Density-matrix bounds for HNCN as the C–N1 bond stretches, (7e, 7o)

The model geometry is planar Cs, with these bond lengths in Å: C–N1 1.27; C–N2 1.19; N1–H 1.00. Angles: N1–C–N2 180°, H–N1–C 117°. From there C–N1 is set to r = 1.27, 1.5, 1.8, 2.2, 2.5 and 3.2 Å, the pieces moving rigidly. At each point H is the Coulomb Hamiltonian of 7 electrons in the 7 natural orbitals of a ²A″ CASSCF/def2-SVP solution, with 7 inner orbitals (7 a′) kept full. This finite model is defined by its integrals in double precision, and its lower bounds say nothing about the continuum.

Orbitals at 1.27 Å (Cs labels; main atomic weights):
1 (a′): σ(N1–H); N1 2p 54%, H 1s 34%
2 (a′): σ(C–N1); N1 2p 55%, C 2p 24%
3 (a″): π(C–N); C 2p 49%, N1 2p 32%
4 (a″): nonbonding π; N2 2p 52%, N1 2p 47%
5 (a″): π*(C–N); C 2p 49%, N2 2p 27%
6 (a′): σ*(C–N1, N1–H); N1 2s 22%, C 2s 22%, N1 2p 18%
7 (a′): σ*(C–N1, N1–H); H 1s 39%, N1 2p 35%

E(r) is H's lowest doublet eigenvalue, in millihartree (mEh) from −147.146 hartree. The correlation energy will mean its depth below Φ, the high-spin determinant of these orbitals with most weight in that state. How do the lower bounds hold up along this path, and what do they prove about its shape?

Energy bounds are rounded outwards (lower ones down, upper ones up). The gaps and percentages that follow come from the printed numbers.

⟨H⟩ is linear in the one- and two-electron density matrices (the moments), so its minimum under conditions that every state obeys is a lower bound, here certified in interval arithmetic. The minimizing moments are called the optimum. With annihilators a, occupations n = a†a and their total N, ⟨B†B⟩ ≥ 0 for any linear combination B of monomials aa (D), a†a† (Q) or a†a (G). For aaa (T1) or a†aa (T2), the three-electron terms cancel in ⟨B†B + BB†⟩ ≥ 0. With S_z = S = 1/2, the sum rules are ⟨X(N↑ − 4)⟩ = ⟨X(N↓ − 3)⟩ = ⟨XS₊⟩ = 0 for X = 1 or a†a.

Full CI gives the trial state Ψ (²A″), which is numerically exact, so the gaps below are the lower bounds' own slack.
r | natural occupations | weight of Φ | correlation energy | E ≤
1.27 Å | 1.98 1.98 1.93 1.00 0.07 0.02 0.02 | 0.93 | 102 | −102.134
1.5 Å | 1.98 1.97 1.91 1.00 0.08 0.03 0.02 | 0.92 | 99.5 | −74.653
1.8 Å | 1.98 1.92 1.91 1.00 0.09 0.08 0.02 | 0.90 | 103 | −14.631
2.2 Å | 1.98 1.91 1.72 1.00 0.28 0.09 0.02 | 0.79 | 139 | 41.367
2.5 Å | 1.98 1.91 1.49 1.00 0.51 0.09 0.02 | 0.65 | 182 | 60.464
3.2 Å | 1.98 1.90 1.14 1.00 0.86 0.10 0.02 | 0.43 | 276 | 71.299
At 3.2 Å, Φ is a poor reference. It may lie well above the Hartree–Fock determinant, which would make the relative gaps there look smaller.

Lower bounds, with each gap as a share of the correlation energy:
r | DQ | DQG | DQG+T1 | DQG+T1+T2
1.27 Å | −443 (334%) | −108.71 (6.4%) | −103.724 (1.6%) | −102.357 (0.22%)
1.5 Å | −581 (509%) | −82.87 (8.3%) | −76.457 (1.8%) | −74.917 (0.27%)
1.8 Å | −796 (759%) | −23.79 (8.9%) | −16.480 (1.8%) | −14.902 (0.26%)
2.2 Å | −1026 (768%) | 31.21 (7.3%) | 39.546 (1.3%) | 41.158 (0.15%)
2.5 Å | −1163 (672%) | 50.94 (5.2%) | 59.095 (0.75%) | 60.341 (0.068%)
3.2 Å | −1390 (529%) | 64.82 (2.3%) | 70.864 (0.16%) | 71.282 (0.0062%)
mean seconds | 0.4 | 0.6 | 1.1 | 8.2

Next is the DQG optimum, uncertified. An eigenvalue is the least value of a condition's mean square over B with coefficients of norm 1 (– if above −10⁻⁵).
r | DQG gap | largest difference from Ψ's occupations | T1 eigenvalue | T2 eigenvalue | gap closed by T1
1.27 Å | 6.576 | 0.0054 | −0.0046 | −0.0069 | 76%
1.5 Å | 8.217 | 0.0066 | −0.0070 | −0.010 | 78%
1.8 Å | 9.159 | 0.011 | −0.010 | −0.016 | 80%
2.2 Å | 10.157 | 0.019 | −0.019 | −0.026 | 82%
2.5 Å | 9.524 | 0.024 | −0.023 | −0.030 | 86%
3.2 Å | 6.479 | 0.043 | −0.022 | −0.031 | 93%

At 1.27 Å, Ψ has the leading weights |2221000⟩ 0.925, |2211100⟩ 0.040, |2201200⟩ 0.010 (digits are occupations of that point's natural orbitals, in order). The DQG optimum violates T1, for example on orbitals 1 [σ(N1–H)], 4 [nonbonding π] and 6, 7 [σ*(C–N1, N1–H)]. Take B₁ = a₆↓a₄↓a₁↓ and B₂ = a₇↓a₄↓a₁↓ (braces are anticommutators).
rounded mean of | Ψ | DQG
{B₁†, B₁} = n₁↓n₄↓n₆↓ + (1−n₁↓)(1−n₄↓)(1−n₆↓) = 1 − n₁↓ − n₄↓ − n₆↓ + n₁↓n₄↓ + n₁↓n₆↓ + n₄↓n₆↓ | 0.0072 | 0.0075
{B₂†, B₂} = n₁↓n₄↓n₇↓ + (1−n₁↓)(1−n₄↓)(1−n₇↓) | 0.0025 | 0.0012
{B₁†, B₂} = [n₁↓n₄↓ − (1−n₁↓)(1−n₄↓)]a†₆↓a₇↓ = −(1 − n₁↓ − n₄↓)a†₆↓a₇↓ | 0.0035 | 0.0051
In the last column the cross term's size exceeds the Cauchy–Schwarz limit √(0.0075×0.0012) = 0.0030. For B = B₁ − 2B₂, ⟨B†B + BB†⟩ = 0.0075 + 4×0.0012 − 4×0.0051 = −0.0081, against 0.0032 in Ψ. Alone, this 2×2 block gives E ≥ −108.63, closing 1.2% of the gap.

That optimum also violates T2, for example on orbitals 1 [σ(N1–H)], 2 [σ(C–N1)] and 6, 7 [σ*(C–N1, N1–H)]. Take B₁ = a†₇↓a₆↑a₁↑ and B₂ = a†₁↓a₂↑a₁↑.
rounded mean of | Ψ | DQG
{B₁†, B₁} = n₁↑n₆↑(1−n₇↓) + (1−n₁↑)(1−n₆↑)n₇↓ = n₇↓ + n₁↑n₆↑ − n₁↑n₇↓ − n₆↑n₇↓ | 0.0106 | 0.0102
{B₂†, B₂} = n₁↑(1−n₁↓)n₂↑ + (1−n₁↑)n₁↓(1−n₂↑) | 0.0024 | −0.0003
{B₁†, B₂} = [n₁↑ + (1−n₁↑)]a†₁↓a†₆↑a₇↓a₂↑ = a†₁↓a†₆↑a₇↓a₂↑ | 0.0033 | 0.0038
The last column's −0.0003 for B₂ is already impossible, and the cross term makes it worse. For B = B₁ − 2B₂, ⟨B†B + BB†⟩ = 0.0102 − 4×0.0003 − 4×0.0038 = −0.0062, against 0.0070 in Ψ. Alone, this 2×2 block gives E ≥ −108.69, closing 0.3% of the gap.

At 2.2 Å, where the DQG gap is largest in mEh, Ψ has the leading weights |2221000⟩ 0.794, |2201200⟩ 0.105, |2211100⟩ 0.037. The DQG optimum violates T1, for example on orbitals 1 [σ(N1–H)], 5 [σ*(C–N1)] and 7 [σ*(N1–H)]. For B = a₇↑a₅↑a₁↑, {B†, B} = n₁↑n₅↑n₇↑ + (1−n₁↑)(1−n₅↑)(1−n₇↑) = 1 − n₁↑ − n₅↑ − n₇↑ + n₁↑n₅↑ + n₁↑n₇↑ + n₅↑n₇↑ has the rounded mean 0.000 in Ψ, but −0.006 in that optimum. Alone, this inequality gives E ≥ 31.48, closing 2.7% of the gap.

That optimum also violates T2, for example on orbitals 2 [π(C–N2)], 3 [σ(C–N1)], 5 [σ*(C–N1)] and 6 [π*(C–N2)]. Take B₁ = a†₆↓a₅↑a₂↓ and B₂ = a†₆↓a₆↑a₃↓.
rounded mean of | Ψ | DQG
{B₁†, B₁} = n₂↓n₅↑(1−n₆↓) + (1−n₂↓)(1−n₅↑)n₆↓ = n₆↓ + n₂↓n₅↑ − n₂↓n₆↓ − n₅↑n₆↓ | 0.171 | 0.169
{B₂†, B₂} = n₃↓n₆↑(1−n₆↓) + (1−n₃↓)(1−n₆↑)n₆↓ | 0.009 | −0.002
{B₁†, B₂} = [(1−n₆↓) + n₆↓]a†₂↓a†₅↑a₆↑a₃↓ = a†₂↓a†₅↑a₆↑a₃↓ | 0.031 | 0.033
The last column's −0.002 for B₂ is already impossible, and the cross term makes it worse. For B = B₁ − 4B₂, ⟨B†B + BB†⟩ = 0.169 − 16×0.002 − 8×0.033 = −0.127, against 0.067 in Ψ. Alone, this 2×2 block gives E ≥ 31.32, closing 1.1% of the gap.

At 3.2 Å, Ψ has the leading weights |2221000⟩ 0.426, |2201200⟩ 0.289, |2211100⟩ 0.215. The DQG optimum violates T1, for example on orbitals 2 [π(C–N2)], 3 [σ(C–N1)], 5 [σ*(C–N1)] and 6 [π*(C–N2)]. Take B₁ = a₆↓a₆↑a₅↑ and B₂ = a₆↑a₃↓a₂↑.
rounded mean of | Ψ | DQG
{B₁†, B₁} = n₅↑n₆↑n₆↓ + (1−n₅↑)(1−n₆↑)(1−n₆↓) = 1 − n₅↑ − n₆↑ − n₆↓ + n₅↑n₆↑ + n₅↑n₆↓ + n₆↑n₆↓ | 0.488 | 0.524
{B₂†, B₂} = n₂↑n₃↓n₆↑ + (1−n₂↑)(1−n₃↓)(1−n₆↑) | 0.011 | 0.000
{B₁†, B₂} = −[n₆↑ + (1−n₆↑)]a†₅↑a†₆↓a₃↓a₂↑ = −a†₅↑a†₆↓a₃↓a₂↑ | −0.065 | −0.070
In the last column B₂ has a mean square of about zero, which by Cauchy–Schwarz leaves no room for such a cross term. For B = B₁ + 5B₂, ⟨B†B + BB†⟩ = 0.524 + 25×0.000 − 10×0.070 = −0.176, against 0.113 in Ψ. Alone, this 2×2 block, the better of two tried, gives E ≥ 64.95, closing 2.0% of the gap.

One point's lower bound and another's upper bound enclose E(3.2 Å) − E(1.27 Å), which the trial energies put at 173.433.
conditions | at least | at most | width over that
DQG | 64.82 − (−102.134) = 166.954 | 71.299 − (−108.71) = 180.009 | 7.5%
DQG+T1 | 70.864 − (−102.134) = 172.998 | 71.299 − (−103.724) = 175.023 | 1.2%
DQG+T1+T2 | 71.282 − (−102.134) = 173.416 | 71.299 − (−102.357) = 173.656 | 0.14%
DQG proves that 1.27 Å is the lowest of these points in this orbital space, whereas DQ cannot rule out 1.5 Å, 1.8 Å, 2.2 Å, 2.5 Å or 3.2 Å.